Sums of squares for a spin-½ chain with XYY, YYX and Z terms

Each site n ∈ ℤ has a spin ½, with Pauli matrices Xₙ, Yₙ, Zₙ, and

H = Σₙ [−XₙYₙ₊₁Yₙ₊₂ − YₙYₙ₊₁Xₙ₊₂ + 1.5 Zₙ].

Bound the ground-state energy per site, e, by writing H as a constant plus squares.

Bounds are rounded outwards (lower ones down, upper ones up), but values after ≈ are rounded to the nearest. Gaps come from the printed numbers.

Term by term, e ≥ −3.5. Anticommuting terms do better, with a term shared among its translates where that helps: (−(1/3)X₁Y₂Y₃ − (1/3)X₂Y₃Y₄ − (1/3)X₃Y₄Y₅ + 1.5Z₃)² = 31/12 and (−(1/3)Y₁Y₂X₃ − (1/3)Y₂Y₃X₄ − (1/3)Y₃Y₄X₅)² = 1/3, so e ≥ −√(31/12) − √(1/3) ≥ −2.185.

A square A†A has a nonnegative mean, and a Pauli string's lies in [−1, 1]. Write ≃ for equality once summed over translates.
A = 7 + 5Z₃ − 3X₁Y₂Y₃ − 3X₂Y₃Y₄ has A†A = 92 + 70Z₃ − 42X₁Y₂Y₃ − 42X₂Y₃Y₄ ≃ 92 + 70Z₁ − 84X₁Y₂Y₃.
B = 8 + 6Z₃ − 3Y₁Y₂X₃ − 3Y₂Y₃X₄ − 3Y₃Y₄X₅ has B†B = 127 + 96Z₃ − 48Y₁Y₂X₃ − 48Y₂Y₃X₄ − 48Y₃Y₄X₅ ≃ 127 + 96Z₁ − 144Y₁Y₂X₃.
The summand of H is then ≃ (1/84) A†A + (1/144) B†B − 1993/1008, so e ≥ −1993/1008 ≈ −1.9772.

A better choice:
C = 11 + 9Z₃ − 4X₁Y₂Y₃ − 4X₂Y₃Y₄ − 4X₃Y₄Y₅ has C†C = 250 + 198Z₃ − 88X₁Y₂Y₃ − 88X₂Y₃Y₄ − 88X₃Y₄Y₅ ≃ 250 + 198Z₁ − 264X₁Y₂Y₃.
D = 11 + 9Z₃ − 4Y₁Y₂X₃ − 4Y₂Y₃X₄ − 4Y₃Y₄X₅ has D†D = 250 + 198Z₃ − 88Y₁Y₂X₃ − 88Y₂Y₃X₄ − 88Y₃Y₄X₅ ≃ 250 + 198Z₁ − 264Y₁Y₂X₃.
The summand of H is then ≃ (1/264) C†C + (1/264) D†D − 125/66, so e ≥ −125/66 ≈ −1.8939.

Matrix-product states of bond dimension χ give e ≤ −1.696 (χ = 2), −1.8700 (χ = 4) and −1.8707 (χ = 8 to 32). From its unrounded means, the best has ⟨C†C⟩ = 3.06 and ⟨D†D⟩ = 3.06. With their weights these contribute 0.0116 + 0.0116 = 0.0232, which up to rounding is its excess over −125/66. The best product state found has −1.5000, which puts the correlation energy at about 0.3707. Gaps to −1.8707 below are fractions of that.

A semidefinite program finds the best squares built from all strings, of limited length, in a window of sites, with leftover terms of H bounded by their size:

most factors | most sites spanned | window | strings | e ≥ | gap | time
1 | 1 | 4 | 13 | −3.5 | 440% | 0.01 s
1 | 1 | 12 | 37 | −3.5 | 440% | 0.01 s
2 | 2 | 4 | 40 | −2.014 | 39% | 0.02 s
2 | 2 | 10 | 112 | −1.952 | 22% | 0.05 s
2 | 3 | 6 | 100 | −1.904 | 9.0% | 0.04 s
3 | 3 | 4 | 112 | −1.932 | 17% | 0.03 s
3 | 3 | 6 | 208 | −1.893 | 6.0% | 0.1 s
2 | 3 | 10 | 184 | −1.890 | 5.2% | 0.1 s
3 | 3 | 8 | 304 | −1.8751 | 1.2% | 0.6 s
3 | 3 | 12 | 496 | −1.8733 | 0.70% | 5 s
3 | 4 | 6 | 397 | −1.893 | 6.0% | 0.5 s
4 | 4 | 6 | 640 | −1.893 | 6.0% | 2 s

So −1.8733 ≤ e ≤ −1.8707. The lower bound comes from the row (3, 3, 12), by a separate certificate that is not printed. The row (2, 3, 10) falls from −1.890 to −1.910 when the squares may not use Yₙ anywhere, −1.897 without XₙYₙ₊₁, −1.897 without YₙXₙ₊₁, −1.897 without YₙYₙ₊₁, −1.895 without XₙXₙ₊₁, −1.895 without Xₙ, −1.891 without YₙZₙ₊₁ and −1.891 without ZₙYₙ₊₁. Other strings, which it uses no more than these, were not tested.

uncertified mean | best row's optimum | trial state
XₙYₙ₊₁Yₙ₊₂ | 0.325 | 0.319
YₙYₙ₊₁Xₙ₊₂ | 0.325 | 0.319
Zₙ | −0.816 | −0.821